Model of an ion on its second red and first blue sidebands with a Kerr term: fifth level of a sector

A doublet (σz = ±1, σ₊ = σ₋† = |↑⟩⟨↓|) couples to an untruncated oscillator a. In units of a's quantum,
H = a†a + 0.5σz + 0.25a†²a² + 0.4(a²σ₊ + a†²σ₋) + 1.5(a†σ₊ + aσ₋).
Enclose the fifth-lowest eigenvalue E among the states that H connects to |0,↓⟩ (no quanta).

Bounds are rounded outwards (lower ones down, upper ones up). Gaps come from the printed numbers.

a²σ₊ annihilates |0,↓⟩, and a†σ₊ and a†²σ₋ alternately generate |0,↓⟩, |1,↑⟩, |3,↓⟩, |4,↑⟩, |6,↓⟩, …. In this chain d(n) = ⟨n|H|n⟩ and β(n) = ⟨n−1|H|n⟩², counting sites from 0.
|3j,↓⟩: d(2j) = 3j − 0.5 + 0.25(3j)(3j−1) = 2.25j² + 2.25j − 0.5, β(2j) = 0.16(3j)(3j−1).
|3j+1,↑⟩: d(2j+1) = (3j+1) + 0.5 + 0.25(3j+1)(3j) = 2.25j² + 3.75j + 1.5, β(2j+1) = 2.25(3j+1).
Thus d = −0.5, 1.5, 4, 7.5, 13, 18, 26.5, 33, … and β = 0, 2.25, 0.96, 9, 4.8, 15.75, 11.52, 22.5, ….

For any weight q > 0, a link can lower the energy by at most qψ(n)² + (β/q)ψ(n−1)², by a completed square. So H ≥ diag R, with R(n) = d(n) − q(n) − β(n+1)/q(n+1) and q(0) = 0. For the tail, q(2j) = 1.25(3j) and q(2j+1) = 0.75(3j+1) give
R(2j) = 2.25j² + 2.25j − 0.5 − 1.25(3j) − 3 = 2.25j² − 1.5j − 3.5,
R(2j+1) = 2.25j² + 3.75j + 1.5 − 0.75(3j+1) − 0.128(3j+2) = 2.25j² + 1.116j + 0.494.
Beyond site 8, R(n) ≥ R(9) = 40.958 ≥ x = 11.702, so there the pivots of H − x, eliminated inwards by p(n) = d(n) − x − β(n+1)/p(n+1), are at least q(n). From q(9) = 9.75, rounding down:
p(8): 32.798 − 29.25/9.75 → 29.798
p(7): 21.298 − 21.12/29.798 → 20.589
p(6): 14.798 − 22.5/20.589 → 13.705
p(5): 6.298 − 11.52/13.705 → 5.457
p(4): 1.298 − 15.75/5.457 → −1.589
p(3): −4.202 + 4.8/1.589 → −1.182
p(2): −7.702 + 9/1.182 → −0.088
p(1): −10.202 + 0.96/0.088 → 0.707
p(0): −12.202 − 2.25/0.707 → −15.385
With four negative pivots, Sylvester's law of inertia allows at most four levels below x, so E ≥ 11.702.

Cutting the chain after site 8 can only raise each level (Ritz). At x = 11.704, rounding up:
p(8): 32.796 → 32.796
p(7): 21.296 − 21.12/32.796 → 20.653
p(6): 14.796 − 22.5/20.653 → 13.707
p(5): 6.296 − 11.52/13.707 → 5.456
p(4): 1.296 − 15.75/5.456 → −1.59
p(3): −4.204 + 4.8/1.59 → −1.185
p(2): −7.704 + 9/1.185 → −0.109
p(1): −10.204 + 0.96/0.109 → −1.396
p(0): −12.204 + 2.25/1.396 → −10.592
Five are negative, so E < 11.704.

Likewise, with more digits and enough sites to converge, for levels 1 to 6:
level | uncoupled | lower | upper
1 | −0.5 | −1.3551 | −1.3550
2 | 1.5 | 1.5092 | 1.5093
3 | 4 | 2.9534 | 2.9535
4 | 7.5 | 8.1821 | 8.1822
5 | 13 | 11.7030 | 11.7031
6 | 18 | 18.9181 | 18.9182
Levels 2 and 3 stay at least 1.44 apart.

Levels 4 to 6 have the mean spacing D ≈ 5.37. Each row is a separate certificate, whose pivots keep more digits than the worked ones.
last site kept | lower (pivots) | upper (chain cut there) | gap/D | time
4 | 11.63 | 13.88 | 0.42 | 4 ms
5 | 11.65 | 11.90 | 0.047 | 3 ms
6 | 11.669 | 11.719 | 0.0093 | 3 ms
7 | 11.7023 | 11.7036 | 2.4e-4 | 3 ms
9 | 11.70300383 | 11.70300437 | 1.0e-7 | 3 ms
10 | 11.703004181 | 11.703004193 | 2.2e-9 | 3 ms

The uncertified eigenvector's largest weights are 46% on |6,↓⟩, 24% on |7,↑⟩ and 24% on |4,↑⟩, with ⟨a†a⟩ ≈ 5.69 and ⟨σz⟩ ≈ −0.026.